Delsarte–Yudin bounds for 57 axes on ℝP² with the frame potential (1 − r²)^(7/2)

N = 57 undirected axes in ℝ³ act as classical particles. Two at an angle θ have the distance r = sin θ. The energy E sums (1 − r²)^(7/2) over all 1596 pairs, and E₀ is its minimum. Particles may coincide.

Bounds are rounded outwards (lower ones down, upper ones up). Gaps and the slack on the trial come from the printed bounds, and shares of the slack are rounded so that they add up.

With t = cos²θ, a pair has f(t) = t^(7/2). The zonal polynomials of ℝP² are P₁ = (3t − 1)/2, P₂ = (35t² − 30t + 3)/8, P₃ = (231t³ − 315t² + 105t − 5)/16, P₄ = (6435t⁴ − 12012t³ + 6930t² − 1260t + 35)/128, P₅ = (46189t⁵ − 109395t⁴ + 90090t³ − 30030t² + 3465t − 63)/256, … By the addition theorem, each structure factor S_k = 1 + (2/57) Σ_pairs P_k(t) is a sum of squares. For h = Σ c_k P_k,
E = 1624.5 c₀ − 28.5 h(1) + Σ_pairs (f − h) + 28.5 Σ_(k≥1) c_k S_k,
so E₀ ≥ 1624.5 c₀ − 28.5 h(1) if h ≤ f and c₁, c₂, … ≥ 0. Numerically f = 0.125 + 0.438 P₁ + 0.328 P₂ + 0.102 P₃ + 0.00830 P₄ − 0.000570 P₅ + 0.000102 P₆ − (2.68×10⁻⁵) P₇ + … The negative P₅ term rules out h = f.

Linear programs find h, and interval arithmetic proves h ≤ f. The dual optimum (uncertified) gives a particle w partners at each contact point t, and its first negative S_k shows the least degree worth trying next.
degree | t (w) with w ≥ 0.01 | f(t) | lower bound | next S_k ≤ −0.002 (k ≤ 30) | seconds
1 | 0.321 (56) | 0.019 | 30 | S₂ = −20 | 0.05
2 | 0 (24.8), 0.578 (31.2) | 0, 0.147 | 130.1 | S₃ = −16 | 0.05
3 | 0.111 (36.4), 0.713 (19.6) | 0.0005, 0.306 | 171.13 | S₄ = −14 | 0.03
4 | 0.081 (31.6), 0.585 (21.6), 1 (2.8) | 0.0002, 0.153, 1 | 174.259 | S₆ = −3.2 | 0.04
6 | 0 (3.5), 0.097 (28.7), 0.593 (21.1), 1 (2.7) | 0, 0.0003, 0.161, 1 | 174.299 | S₇ = −1.7 | 0.04
8 | 0.053 (18.4), 0.137 (14.2), 0.596 (20.7), 1 (2.7) | 3×10⁻⁵, 0.001, 0.163, 1 | 174.303 | S₁₂ = −0.037 | 0.04
12 | 0 (0.02), 0.054 (18.4), 0.138 (14.1), 0.596 (20.7), 1 (2.7) | 0, 4×10⁻⁵, 0.001, 0.163, 1 | 174.303 | S₂₀ = −1.6 | 0.05
20 | 0.05 (14.9), 0.089 (6.4), 0.144 (11.3), 0.596 (20.7), 1 (2.7) | 3×10⁻⁵, 0.0002, 0.001, 0.163, 1 | 174.303 | – | 0.06

The best of 300 descents puts the particles on 26 sites, to within r = 0.02: 15 sites holding 3, 1 site holding 2 and 10 sites holding 1. Between sites t runs from 3×10⁻⁷ to 0.9945. Its S_k start 8.1×10⁻⁶, 2.7×10⁻⁵, 0.00014, 0.013, 9.0, 1.0, 1.0. Its verified energy gives 174.303 ≤ E₀ ≤ 174.423. Random positions average 199.50, so the correlation energy (the amount that the upper bound saves) is 25.08. Relative to the correlation energy, the gap is 576% at degree 1, 177% at 2, 13% at 3, 0.65% at 4, 0.49% at 6, 0.48% at 8, 0.48% at 12 and 0.48% at 20.

A short certificate is exactly
h = 0.124829 + 0.43699 P₁ + 0.32776 P₂ + 0.10142 P₃ + 0.00855 P₄ + 0.00045 P₆,
with h ≤ f proved on 11 subintervals. It has h(1) = 0.999999 against f(1) = 1, so E₀ ≥ 174.284. Its slack on the trial is 0.139. From unrounded values, the S_k supply 12.5% of that, including S₄ (2.3%) and S₆ (9.6%). The table shares out the rest, assigning the trial's pairs to the nearest local minimum of f − h.
t | P₁, P₂, P₃, P₄, P₆ | f | h | pairs | share of slack
0 | −0.5, 0.375, −0.313, 0.273, 0.226 | 0 | −0.000010 | 299 | 2.7%
0.098 | −0.353, 0.05, 0.155, −0.255, −0.154 | 0.000295 | 0.000286 | 650 | 14.4%
0.593 | 0.39, −0.31, −0.333, 0.122, 0.001 | 0.160580 | 0.160569 | 555 | 35.4%
1 | 1, 1, 1, 1, 1 | 1.000000 | 0.999999 | 92 | 35.0%

The same h gives E₀ ≥ 0.0624145N² − 0.4999995N for every N.
N | lower | trial's sites × occupancy | upper
55 | 161.303 | 15×3 + 10×1 | 161.431
56 | 167.731 | 15×3 + 1×2 + 9×1 | 167.868
57 | 174.284 | 15×3 + 1×2 + 10×1 | 174.423
58 | 180.962 | 16×3 + 10×1 | 181.101
59 | 187.764 | 16×3 + 11×1 | 187.908

Must particles come close? If all pairs have r ≥ r₀, h ≤ f is only needed there, and degree 30 gives E ≥ 174.313 for r₀ = 0.05, E ≥ 174.351 for r₀ = 0.1 and E ≥ 174.464 for r₀ = 0.2. The last exceeds the upper bound, so every ground state has a pair with r < 0.2.